Two-electron density-matrix bounds for PbH₃, (7e, 7o)

The model geometry is C3v, with these bond lengths in Å: each Pb–H 1.79. Angle: H1–Pb–H2 109°. H is the Coulomb Hamiltonian of 7 electrons in the 7 natural orbitals of a ²A′ CASSCF/def2-SVP (core potential on Pb) solution, with 9 inner orbitals (6 a′, 3 a″) kept full. This finite model is defined by its integrals in double precision, and its lower bounds say nothing about the continuum.

Orbitals (Cs labels; main atomic weights):
1 (a′): σ(Pb–H); Pb 6s 62%, H 1s 35%
2 (a′): σ(Pb–H1); Pb 6p 39%, H1 1s 39%
3 (a″): σ(Pb–H2, Pb–H3); H2/H3 1s 59%, Pb 6p 39%
4 (a′): on Pb; Pb 6p 70%, Pb 6s 15%
5 (a′): σ*(Pb–H); H 1s 49%, Pb 6p 26%
6 (a′): σ*(Pb–H1); Pb 6p 56%, H1 1s 27%
7 (a″): σ*(Pb–H2, Pb–H3); Pb 6p 56%, H2/H3 1s 40%

The determinant Φ with occupations |2221000⟩ and unpaired spins up lies at −193.4819 hartree. E is H's lowest doublet eigenvalue, in millihartree (mEh) from there, and −E will be called the correlation energy. How closely does each positivity condition bound E, and what does it forbid?

Energy bounds are rounded outwards (lower ones down, upper ones up). The gaps and percentages that follow come from the printed numbers, and are rounded down where marked ≥.

⟨H⟩ is linear in the one- and two-electron density matrices (the moments), so its minimum under conditions that every state obeys is a lower bound, here certified in interval arithmetic. The minimizing moments are called the optimum. With annihilators a, occupations n = a†a and their total N, ⟨B†B⟩ ≥ 0 for any linear combination B of monomials aa (D), a†a† (Q) or a†a (G). For aaa (T1) or a†aa (T2), the three-electron terms cancel in ⟨B†B + BB†⟩ ≥ 0. With S_z = S = 1/2, the sum rules are ⟨X(N↑ − 4)⟩ = ⟨X(N↓ − 3)⟩ = ⟨XS₊⟩ = 0 for X = 1 or a†a. They fix 6 ↑↑, 12 ↑↓ and 3 ↓↓ electron pairs, and 3, 12 and 6 hole pairs. The 923 distinct moments fill blocks of these sizes.
operators | A′ | A″
D, Q, ΔS_z = 0 | 29 | 20
D, Q, ΔS_z = ±1 | 11 | 10
G, ΔS_z = 0 | 58 | 40
G, ΔS_z = ±1 | 29 | 20
T1, ΔS_z = ±1/2 | 75 | 72
T1, ΔS_z = ±3/2 | 15 | 20
T2, ΔS_z = ±1/2 | 260 | 230
T2, ΔS_z = ±3/2 | 75 | 72

H couples Φ by V = 66 mEh to a function with occupations |2111101⟩ that lies Δ = 1132 above it, so those two alone reach about Δ/2 − √(V² + Δ²/4) = −3.8. Full CI (404 ²A′ functions) gives a state Ψ with the leading weights |2221000⟩ 0.945, |2111101⟩ 0.0045, |2201200⟩ 0.0040, |2021200⟩ 0.0040, |2021020⟩ 0.0040, |2201002⟩ 0.0040 and occupations 1.984, 1.956, 1.956, 1.004, 0.045, 0.028, 0.028. Ψ proves E ≤ −54.3025 and is numerically exact, so a lower bound's gap to that is its own slack. Among cheaper upper bounds, CISD (89 functions) gives −52.2, CISDT (239 functions) gives −52.91 and CISDTQ (361 functions) gives −54.2829, with excitations counted by orbital occupations.

In the ladder, Pauli caps each spin orbital at one electron. An eigenvalue is the least value of a condition's mean square over B with coefficients of norm 1, and the last column has those below −10⁻⁵ of the next two conditions, at each optimum.
conditions | E ≥ | gap | gap over −E | seconds | eigenvalues
D | −1804 | 1749.6975 | 3222% | 0.9 | Q −1.5, G −3.8
D+Pauli | −1273 | 1218.6975 | 2244% | 0.9 | Q −0.98, G −2.4
DQ | −96.8 | 42.4975 | 78% | 1.1 | G −0.11, T1 −0.068
DG | −62.30 | 7.9975 | 15% | 1.5 | Q −0.016, T1 −0.017
DQG | −59.80 | 5.4975 | 10% | 1.5 | T1 −0.0079, T2 −0.011
DQG+T1 | −55.379 | 1.0765 | 2.0% | 2.9 | T2 −0.0012
DQG+T2 | −54.3478 | 0.0453 | 0.083% | 15 | T1 −0.00001
DQG+T1+T2 | −54.3474 | 0.0449 | 0.083% | 16 | –

D alone lets orbital 1 [σ(Pb–H)] hold 3.26 electrons, and Pauli closes 30% of the D gap.

The D+Pauli optimum violates Q, for example on orbitals 1 [σ(Pb–H)] and 4 [on Pb]. Take B₁ = a†₁↓a†₄↑ and B₂ = a†₁↑a†₁↓.
rounded mean of | Ψ | D+Pauli
B₁†B₁ = (1−n₁↓)(1−n₄↑) = 1 − n₁↓ − n₄↑ + n₁↓n₄↑ | 0.001 | 0.116
B₂†B₂ = (1−n₁↑)(1−n₁↓) = 1 − n₁↑ − n₁↓ + n₁↑n₁↓ | 0.002 | −0.192
B₁†B₂ = (1 − n₁↓)a†₁↑a₄↑ | −0.001 | −0.707
The last column's −0.192 for B₂ is already impossible, and the cross term makes it worse. For B = B₁ + B₂, ⟨B†B⟩ = 0.116 − 0.192 − 2×0.707 = −1.490, against 0.001 in Ψ. In all, Q closes 97% of the D+Pauli gap. Imposing this 2×2 block alone gives E ≥ −1261, or 1.0% of the gain from Q. All of Q on these 2 orbitals gives E ≥ −1258, or 1.3% of that gain.

The DQ optimum violates G, for example on orbital 1 [σ(Pb–H)]. For B = a†₁↑a₁↓, B†B = (1−n₁↑)n₁↓ = n₁↓ − n₁↑n₁↓ has the mean 0.005 in Ψ, but −0.010 in that optimum. In all, G closes 87% of the DQ gap. Imposing this inequality alone gives E ≥ −96.1, or 1.9% of the gain from G.

The DG optimum violates Q, for example on orbitals 1 [σ(Pb–H)], 2 [σ(Pb–H1)], 3 [σ(Pb–H2, Pb–H3)], 5 [σ*(Pb–H)], 6 [σ*(Pb–H1)] and 7 [σ*(Pb–H2, Pb–H3)]. Take B₁ = a†₃↑a†₇↑, B₂ = a†₂↑a†₆↑ and B₃ = a†₁↑a†₅↑.
rounded mean of | Ψ | DG
B₁†B₁ = (1−n₃↑)(1−n₇↑) = 1 − n₃↑ − n₇↑ + n₃↑n₇↑ | 0.0124 | 0.0082
B₂†B₂ = (1−n₂↑)(1−n₆↑) = 1 − n₂↑ − n₆↑ + n₂↑n₆↑ | 0.0124 | 0.0082
B₃†B₃ = (1−n₁↑)(1−n₅↑) = 1 − n₁↑ − n₅↑ + n₁↑n₅↑ | 0.0037 | 0.0016
B₁†B₂ = a₇↑a₃↑a†₂↑a†₆↑ = a†₂↑a†₆↑a₇↑a₃↑ | −0.0030 | −0.0026
B₁†B₃ = a₇↑a₃↑a†₁↑a†₅↑ = a†₁↑a†₅↑a₇↑a₃↑ | −0.0040 | −0.0041
B₂†B₃ = a₆↑a₂↑a†₁↑a†₅↑ = a†₁↑a†₅↑a₆↑a₂↑ | −0.0040 | −0.0041
For B = B₁ + B₂ + 2B₃, the last column gives ⟨B†B⟩ = 0.0082 + 0.0082 + 4×0.0016 − 2×0.0026 − 4×0.0041 − 4×0.0041 = −0.0152, against 0.0016 in Ψ. In all, Q closes 31% of the DG gap. Imposing this 3×3 block alone gives E ≥ −62.23, or 2.8% of the gain from Q. All of Q on these 6 orbitals gives E ≥ −61.29, or 40% of that gain.

The DQG optimum violates T1, for example on orbitals 2 [σ(Pb–H1)], 4 [on Pb], 5 [σ*(Pb–H)] and 6 [σ*(Pb–H1)]. Take B₁ = a₆↓a₄↓a₂↑ and B₂ = a₆↓a₅↓a₂↑ (braces are anticommutators).
rounded mean of | Ψ | DQG
{B₁†, B₁} = n₂↑n₄↓n₆↓ + (1−n₂↑)(1−n₄↓)(1−n₆↓) = 1 − n₂↑ − n₄↓ − n₆↓ + n₂↑n₄↓ + n₂↑n₆↓ + n₄↓n₆↓ | 0.0095 | 0.0048
{B₂†, B₂} = n₂↑n₅↓n₆↓ + (1−n₂↑)(1−n₅↓)(1−n₆↓) | 0.0069 | 0.0047
{B₁†, B₂} = [n₂↑n₆↓ − (1−n₂↑)(1−n₆↓)]a†₄↓a₅↓ = −(1 − n₂↑ − n₆↓)a†₄↓a₅↓ | −0.0057 | −0.0064
In the last column the cross term's size exceeds the Cauchy–Schwarz limit √(0.0048×0.0047) = 0.0047. For B = B₁ + B₂, ⟨B†B + BB†⟩ = 0.0048 + 0.0047 − 2×0.0064 = −0.0033, against 0.0050 in Ψ. In all, T1 closes 80% of the DQG gap. Imposing this 2×2 block alone gains next to nothing. All of T1 on these 4 orbitals gives E ≥ −59.65, or 3.4% of the gain from T1.

The DQG optimum violates T2, for example on orbitals 4 [on Pb], 5 [σ*(Pb–H)], 6 [σ*(Pb–H1)] and 7 [σ*(Pb–H2, Pb–H3)]. Take B₁ = a†₇↑a₇↓a₆↓, B₂ = a†₆↑a₆↓a₄↓ and B₃ = a†₆↑a₆↓a₅↓.
rounded mean of | Ψ | DQG
{B₁†, B₁} = n₆↓(1−n₇↑)n₇↓ + (1−n₆↓)n₇↑(1−n₇↓) = n₇↑ − n₆↓n₇↑ + n₆↓n₇↓ − n₇↑n₇↓ | 0.0082 | 0.0069
{B₂†, B₂} = n₄↓(1−n₆↑)n₆↓ + (1−n₄↓)n₆↑(1−n₆↓) | 0.0071 | 0.0034
{B₃†, B₃} = n₅↓(1−n₆↑)n₆↓ + (1−n₅↓)n₆↑(1−n₆↓) | 0.0045 | 0.0031
{B₁†, B₂} = −[n₆↓ + (1−n₆↓)]a†₆↑a†₇↓a₇↑a₄↓ = −a†₆↑a†₇↓a₇↑a₄↓ | 0.0018 | 0.0021
{B₁†, B₃} = −[n₆↓ + (1−n₆↓)]a†₆↑a†₇↓a₇↑a₅↓ = −a†₆↑a†₇↓a₇↑a₅↓ | 0.0027 | 0.0023
{B₂†, B₃} = [(1−n₆↑)n₆↓ − n₆↑(1−n₆↓)]a†₄↓a₅↓ = −(n₆↑ − n₆↓)a†₄↓a₅↓ | −0.0035 | −0.0031
For B = B₁ − 2B₂ − 2B₃, the last column gives ⟨B†B + BB†⟩ = 0.0069 + 4×0.0034 + 4×0.0031 − 4×0.0021 − 4×0.0023 − 8×0.0031 = −0.0095, against 0.0086 in Ψ. In all, T2 closes 99.2% of the DQG gap. Imposing this 3×3 block alone gains next to nothing. All of T2 on these 4 orbitals gives E ≥ −59.74, or 1.1% of the gain from T2.

T2 closes 96% of the DQG+T1 gap. Its eigenvalue −0.0012 at that optimum belongs to B = 0.22 a†₅↑a₆↑a₂↓ + 0.22 a†₅↑a₇↑a₃↓ + 0.21 a†₅↓a₆↓a₂↓ + 0.21 a†₅↓a₇↓a₃↓ + 0.21 a†₆↑a₅↑a₂↓ + …

The optima's moments, here and above, are uncertified. In this selection, n with no arrow counts both spins, and S is an orbital's spin.
rounded mean of | Ψ | DQG+T1+T2 | DQG+T1 | DQG | DQ
n₁ | 1.984 | 1.984 | 1.984 | 1.977 | 1.956
n₂, n₃ | 1.956 | 1.955 | 1.954 | 1.953 | 1.937
n₄ | 1.004 | 1.004 | 1.005 | 1.005 | 1.020
n₅ | 0.045 | 0.045 | 0.047 | 0.048 | 0.058
n₆, n₇ | 0.028 | 0.028 | 0.028 | 0.032 | 0.046
a†₆↑a†₆↓a₂↓a₂↑ | −0.063 | −0.063 | −0.065 | −0.073 | −0.118
a†₅↑a†₅↓a₂↓a₂↑ | −0.062 | −0.062 | −0.062 | −0.068 | −0.079
a†₅↑a†₅↓a₁↓a₁↑ | −0.031 | −0.031 | −0.035 | −0.039 | −0.076
S₅·S₆ | −0.007 | −0.007 | −0.007 | −0.005 | −0.007
S₂·S₃ | −0.006 | −0.006 | −0.005 | −0.003 | 0.000

So −54.3474 ≤ E ≤ −54.3025. CISD provably holds at least 52.2/59.80 ≥ 87.2% of the correlation energy by DQG, and 52.2/54.3474 ≥ 96.0% by DQG+T1+T2.